Density-matrix bounds for dithioglyoxal (SCHCHS) as it twists about C1–C2, (6e, 6o)

The model geometry is planar C2h, with these bond lengths in Å: C1–S1, C2–S2 1.62; C1–C2 1.46; C1–H1, C2–H2 1.10. Angles: S1–C1–C2 123°, H1–C1–C2 115°. Dihedral: S1–C1–C2–S2 180°. From there the two halves turn rigidly about C1–C2, until the dihedral S1–C1–C2–S2 is θ = 0°, 30°, 60°, 90°, 120°, 150° and 180°. At each point H is the Coulomb Hamiltonian of 6 electrons in the 6 natural orbitals of a ¹A CASSCF/6-31G solution, with 20 inner orbitals (10 a, 10 b) kept full. This finite model is defined by its integrals in double precision, and its lower bounds say nothing about the continuum.

Orbitals at 180° (C2 labels; main atomic weights):
1 (a): σ(C1–C2); C 2p 74%, C 2s 23%
2 (a): π(C–S, C–C); C 2p 64%, S 3p 36%
3 (b): π(C–S); S 3p 75%, C 2p 25%
4 (a): π*(C–S); S 3p 64%, C 2p 36%
5 (b): π*(C–S, C–C); C 2p 75%, S 3p 25%
6 (b): σ*(C1–C2); C 2p 58%, C 2s 38%

E(θ) is H's lowest singlet eigenvalue, in millihartree (mEh) from −871.770 hartree. The correlation energy will mean its depth below the restricted Hartree–Fock solution of H that is reached from Φ, the closed-shell determinant of these orbitals with most weight in that state. How do the lower bounds hold up along this path, and do MP2 or coupled cluster fall below them?

Energy bounds are rounded outwards (lower ones down, upper ones up), and MP2, CCSD and CCSD(T) energies towards E. The bounds' gaps, and the percentages that follow, come from the printed numbers.

⟨H⟩ is linear in the one- and two-electron density matrices (the moments), so its minimum under conditions that every state obeys is a lower bound, here certified in interval arithmetic. The minimizing moments are called the optimum. With annihilators a, occupations n = a†a and their total N, ⟨B†B⟩ ≥ 0 for any linear combination B of monomials aa (D), a†a† (Q) or a†a (G). For aaa (T1) or a†aa (T2), the three-electron terms cancel in ⟨B†B + BB†⟩ ≥ 0. The moments are spin-invariant, and obey the sum rules ⟨X(N − 6)⟩ = ⟨XS_z⟩ = 0 for X = 1 or a†a.

Full CI gives the trial state Ψ (¹A), which is numerically exact, so the gaps below are the lower bounds' own slack.
θ | natural occupations | weight of Φ | correlation energy | E ≤
0° | 1.98 1.90 1.80 0.21 0.09 0.02 | 0.85 | 90.6 | −80.320
30° | 1.98 1.90 1.83 0.18 0.09 0.02 | 0.86 | 88.9 | −80.250
60° | 1.98 1.89 1.86 0.15 0.10 0.02 | 0.87 | 86.9 | −77.032
90° | 1.98 1.88 1.88 0.12 0.12 0.02 | 0.87 | 86.5 | −74.634
120° | 1.98 1.89 1.86 0.15 0.10 0.02 | 0.87 | 86.2 | −77.790
150° | 1.98 1.90 1.83 0.18 0.09 0.02 | 0.86 | 87.7 | −85.722
180° | 1.98 1.91 1.81 0.20 0.08 0.02 | 0.85 | 89.1 | −90.177

Lower bounds, with each gap as a share of the correlation energy:
θ | DQ | DQG | DQG+T1 | DQG+T1+T2
0° | −359 (308%) | −88.65 (9.2%) | −82.066 (1.9%) | −80.597 (0.31%)
30° | −345 (298%) | −88.12 (8.9%) | −81.864 (1.8%) | −80.501 (0.28%)
60° | −306 (263%) | −83.06 (6.9%) | −78.199 (1.3%) | −77.199 (0.19%)
90° | −279 (236%) | −79.25 (5.3%) | −75.618 (1.1%) | −74.741 (0.12%)
120° | −286 (242%) | −83.49 (6.6%) | −78.867 (1.2%) | −77.931 (0.16%)
150° | −316 (263%) | −93.42 (8.8%) | −87.195 (1.7%) | −85.947 (0.26%)
180° | −331 (270%) | −98.44 (9.3%) | −91.746 (1.8%) | −90.431 (0.29%)
mean seconds | 0.07 | 0.1 | 0.3 | 1.0

Next is the DQG optimum, uncertified. An eigenvalue is the least value of a condition's mean square over B with coefficients of norm 1 (– if above −10⁻⁵).
θ | DQG gap | largest difference from Ψ's occupations | T1 eigenvalue | T2 eigenvalue | gap closed by T1
0° | 8.33 | 0.015 | −0.010 | −0.016 | 79%
30° | 7.87 | 0.015 | −0.011 | −0.018 | 79%
60° | 6.028 | 0.011 | −0.0084 | −0.014 | 81%
90° | 4.616 | 0.0042 | −0.0045 | −0.0074 | 79%
120° | 5.70 | 0.011 | −0.0071 | −0.012 | 81%
150° | 7.698 | 0.016 | −0.011 | −0.018 | 81%
180° | 8.263 | 0.015 | −0.011 | −0.016 | 81%

At 0°, where the DQG gap is largest in mEh, Ψ has the leading weights |222000⟩ 0.848, |220200⟩ 0.065, |211110⟩ 0.051 (digits are occupations of that point's natural orbitals, in order). The DQG optimum violates T2, for example on orbitals 2 [π(C–S, C–C)], 3 [π(C–S)], 4 [π*(C–S)] and 5 [π*(C–S, C–C)]. Take B₁ = a†₂↓a₄↑a₃↑ and B₂ = a†₄↓a₅↑a₄↑ (braces are anticommutators).
rounded mean of | Ψ | DQG
{B₁†, B₁} = (1−n₂↓)n₃↑n₄↑ + n₂↓(1−n₃↑)(1−n₄↑) = n₂↓ − n₂↓n₃↑ − n₂↓n₄↑ + n₃↑n₄↑ | 0.0125 | 0.0094
{B₂†, B₂} = n₄↑(1−n₄↓)n₅↑ + (1−n₄↑)n₄↓(1−n₅↑) | 0.0045 | 0.0023
{B₁†, B₂} = −[n₄↑ + (1−n₄↑)]a†₃↑a†₄↓a₅↑a₂↓ = −a†₃↑a†₄↓a₅↑a₂↓ | −0.0066 | −0.0095
In the last column the cross term's size exceeds the Cauchy–Schwarz limit √(0.0094×0.0023) = 0.0046. For B = B₁ + B₂, ⟨B†B + BB†⟩ = 0.0094 + 0.0023 − 2×0.0095 = −0.0073, against 0.0038 in Ψ. Alone, this 2×2 block gives E ≥ −88.33, closing 3.8% of the gap.

That optimum also violates T1, for example on orbitals 2 [π(C–S, C–C)], 3 [π(C–S)], 4 [π*(C–S)] and 5 [π*(C–S, C–C)]. Take B₁ = a₅↓a₅↑a₂↑ and B₂ = a₅↑a₄↑a₃↓.
rounded mean of | Ψ | DQG
{B₁†, B₁} = n₂↑n₅↑n₅↓ + (1−n₂↑)(1−n₅↑)(1−n₅↓) = 1 − n₂↑ − n₅↑ − n₅↓ + n₂↑n₅↑ + n₂↑n₅↓ + n₅↑n₅↓ | 0.0123 | 0.0093
{B₂†, B₂} = n₃↓n₄↑n₅↑ + (1−n₃↓)(1−n₄↑)(1−n₅↑) | 0.0041 | 0.0031
{B₁†, B₂} = −[n₅↑ + (1−n₅↑)]a†₂↑a†₅↓a₄↑a₃↓ = −a†₂↑a†₅↓a₄↑a₃↓ | −0.0066 | −0.0095
In the last column the cross term's size exceeds the Cauchy–Schwarz limit √(0.0093×0.0031) = 0.0054. For B = B₁ + B₂, ⟨B†B + BB†⟩ = 0.0093 + 0.0031 − 2×0.0095 = −0.0066, against 0.0032 in Ψ. Alone, this 2×2 block gives E ≥ −88.35, closing 3.6% of the gap.

At 90°, Ψ has the leading weights |222000⟩ 0.872, |211110⟩ 0.057, |220200⟩ 0.015. The DQG optimum violates T2, for example on orbitals 1 [σ(C1–C2)], 3 [π(C–S)], 5 [π*(C–S)] and 6 [σ*(C1–C2)]. Take B₁ = a†₅↓a₆↑a₃↑ and B₂ = a†₆↓a₆↑a₁↑.
rounded mean of | Ψ | DQG
{B₁†, B₁} = n₃↑(1−n₅↓)n₆↑ + (1−n₃↑)n₅↓(1−n₆↑) = n₅↓ − n₃↑n₅↓ + n₃↑n₆↑ − n₅↓n₆↑ | 0.0397 | 0.0366
{B₂†, B₂} = n₁↑n₆↑(1−n₆↓) + (1−n₁↑)(1−n₆↑)n₆↓ | 0.0013 | −0.0001
{B₁†, B₂} = −[n₆↑ + (1−n₆↑)]a†₃↑a†₆↓a₅↓a₁↑ = −a†₃↑a†₆↓a₅↓a₁↑ | −0.0060 | −0.0102
The last column's −0.0001 for B₂ is already impossible, and the cross term makes it worse. For B = B₁ + 3B₂, ⟨B†B + BB†⟩ = 0.0366 − 9×0.0001 − 6×0.0102 = −0.0255, against 0.0154 in Ψ. Alone, this 2×2 block, the better of two tried, gives E ≥ −78.87, closing 8.2% of the gap.

At 180°, Ψ has the leading weights |222000⟩ 0.853, |220200⟩ 0.064, |211110⟩ 0.047. The DQG optimum violates T2, for example on orbitals 2 [π(C–S, C–C)], 3 [π(C–S)], 4 [π*(C–S)] and 5 [π*(C–S, C–C)]. Take B₁ = a†₂↓a₄↑a₃↑ and B₂ = a†₄↓a₅↑a₄↑.
rounded mean of | Ψ | DQG
{B₁†, B₁} = (1−n₂↓)n₃↑n₄↑ + n₂↓(1−n₃↑)(1−n₄↑) = n₂↓ − n₂↓n₃↑ − n₂↓n₄↑ + n₃↑n₄↑ | 0.0110 | 0.0083
{B₂†, B₂} = n₄↑(1−n₄↓)n₅↑ + (1−n₄↑)n₄↓(1−n₅↑) | 0.0036 | 0.0011
{B₁†, B₂} = −[n₄↑ + (1−n₄↑)]a†₃↑a†₄↓a₅↑a₂↓ = −a†₃↑a†₄↓a₅↑a₂↓ | −0.0054 | −0.0081
In the last column the cross term's size exceeds the Cauchy–Schwarz limit √(0.0083×0.0011) = 0.0030. For B = B₁ + B₂, ⟨B†B + BB†⟩ = 0.0083 + 0.0011 − 2×0.0081 = −0.0068, against 0.0038 in Ψ. Alone, this 2×2 block gives E ≥ −98.07, closing 4.5% of the gap.

That optimum also violates T1, for example on orbitals 2 [π(C–S, C–C)], 3 [π(C–S)] and 4 [π*(C–S)]. Take B₁ = a₄↑a₂↓a₂↑ and B₂ = a₄↑a₃↓a₃↑.
rounded mean of | Ψ | DQG
{B₁†, B₁} = n₂↑n₂↓n₄↑ + (1−n₂↑)(1−n₂↓)(1−n₄↑) = 1 − n₂↑ − n₂↓ − n₄↑ + n₂↑n₂↓ + n₂↑n₄↑ + n₂↓n₄↑ | 0.0740 | 0.0761
{B₂†, B₂} = n₃↑n₃↓n₄↑ + (1−n₃↑)(1−n₃↓)(1−n₄↑) | 0.0109 | 0.0068
{B₁†, B₂} = [n₄↑ + (1−n₄↑)]a†₂↑a†₂↓a₃↓a₃↑ = a†₂↑a†₂↓a₃↓a₃↑ | 0.0274 | 0.0303
In the last column the cross term's size exceeds the Cauchy–Schwarz limit √(0.0761×0.0068) = 0.0227. For B = B₁ − 2B₂, ⟨B†B + BB†⟩ = 0.0761 + 4×0.0068 − 4×0.0303 = −0.0179, against 0.0080 in Ψ. Alone, this 2×2 block gives E ≥ −98.23, closing 2.5% of the gap.

MP2, CCSD (iterated from the CISD amplitudes) and CCSD(T) are floating-point values for the same H, on the restricted Hartree–Fock solution that Φ relaxes to. A ? means that the printed bounds do not decide. Unmarked values lie above E.
θ | HOMO–LUMO gap (hartree) | MP2 | CCSD | CCSD(T)
0° | 0.37 | −41.4 | −79.89 | −80.487 ?
30° | 0.38 | −42.6 | −79.78 | −80.284 ?
60° | 0.43 | −40.3 | −76.62 | −76.947
90° | 0.50 | −37.9 | −74.458 | −74.617
120° | 0.43 | −41.1 | −77.42 | −77.722
150° | 0.38 | −48.3 | −85.26 | −85.771 ?
180° | 0.37 | −52.0 | −89.75 | −90.345 ?
None of the values shown falls below a lower bound.

One point's lower bound and another's upper bound enclose E(90°) − E(180°), which the trial energies put at 15.543.
conditions | at least | at most | width over that
DQG | −79.25 − (−90.177) = 10.927 | −74.634 − (−98.44) = 23.806 | 83%
DQG+T1 | −75.618 − (−90.177) = 14.559 | −74.634 − (−91.746) = 17.112 | 16%
DQG+T1+T2 | −74.741 − (−90.177) = 15.436 | −74.634 − (−90.431) = 15.797 | 2.3%
DQG+T1 proves that 180° is the lowest of these points in this orbital space, whereas DQG cannot rule out 150°.